9 repelling beads joined by 8 springs into a tree

Classical beads a to i move in three dimensions. Each of the springs ab, bc, cd, ce, cf, cg, ch, ci has the energy r²/2, and each of the 36 pairs of beads adds 1/r, r being their distance. Springs can cross. Enclose the lowest energy E₀.

Bounds are rounded outwards (lower ones down, upper ones up), the best c down, and energies in other dimensions up. Unless stated otherwise, gaps come from the printed bounds.

For any w > 0, 1/r ≥ m(w) − wr²/2 with m = (3/2)w^(1/3), and equality at w = 1/r³. Giving each pair a weight w leaves Σ m(w) plus a quadratic form in the positions, with the matrix Ω = L − L(w), where L is the springs' graph Laplacian and L(w) that of the weights. So Ω ⪰ 0 proves E₀ ≥ Σ m(w).

Equal weights. The degrees are 1, 2, 7, 1, 1, 1, 1, 1, 1, and det(λ − L) = λ(λ − 1)⁵(λ³ − 11λ² + 25λ − 9). Its lowest nonzero root, 0.442798, must cover the eigenvalue 9w of L(w), so w = 0.04919 (rounded down) and E₀ ≥ 19.78.

Paths. There are 8, 22, 6 pairs at graph distances D = 1, 2, 3. Try w = c/D³. By Cauchy–Schwarz a pair's r² is at most D times the sum of r² along a shortest path, so it loads each spring there by c/D², shared equally among such paths. The loads, divided by c, are
bc: 1 + 7/4 + 6/9 = 3.4167
cd ce cf cg ch ci: 1 + 6/4 + 1/9 = 2.6111
ab: 1 + 1/4 + 6/9 = 1.9167
Loads up to 1 keep Ω ⪰ 0, so c ≈ 0.2927. The unrounded c gives m ≈ 0.9959, 0.4980, 0.3320 and E₀ ≥ 20.91. Testing Ω directly allows c = 0.4222, for 23.63.

Free weights. E is convex in the Gram matrix of the beads, so its minimum in 8 dimensions is easy to find, and its unrounded distances give the best w, here rounded down.
pairs | D | r | w | m | r in 3D
ab | 1 | 1.224 | 0.545 | 1.2252 | 1.23
bc | 1 | 1.709 | 0.2 | 0.8772 | 1.72
cd ce cf cg ch ci | 1 | 1.443 | 0.333 | 1.0397 | 1.46–1.47
ac | 2 | 2.933 | 0.0396 | 0.5113 | 2.95
bd be bf bg bh bi | 2 | 2.464 | 0.0668 | 0.6086 | 2.32–3.19
de df dg dh di ef eg eh ei fg fh fi gh gi hi | 2 | 2.182 | 0.0962 | 0.6873 | 1.71–2.77
ad ae af ag ah ai | 3 | 3.538 | 0.0225 | 0.4235 | 3.36–4.42
Ω has the diagonal 0.28, 0.854, 4.762, 0.097, 0.097, 0.097, 0.097, 0.097, 0.097, and exact elimination finds only the positive pivots 0.280, 0.116, 0.09, 0.0004, 0.0004, 0.0004, 0.0003, 0.0003. So E₀ ≥ 25.35. Weights of 14 digits (<0.01 s) give 25.36, and with the best of 150 descents in 3D,
25.36 ≤ E₀ ≤ 25.88.

Relative to the upper bound, the gap is 24% with equal weights, 19% with paths, 8.7% with the best c and 2.0% with free weights. The relaxed optimum spans 6 dimensions (numerically), with Σx² = 11.3, 2.38, 2.38, 2.38, 2.38, 2.38 along its principal axes. The trial has Σx² = 13.0, 5.29, 5.29. Of the gap, from unrounded values, under 0.1% is the quadratic form Ω, and the tangents lose over 99.9%, led by the rows of de (83.3%), bd (11.0%) and ad (5.5%). The best energies found in 1D (33.52) and in 2D (27.06) obey the same bound.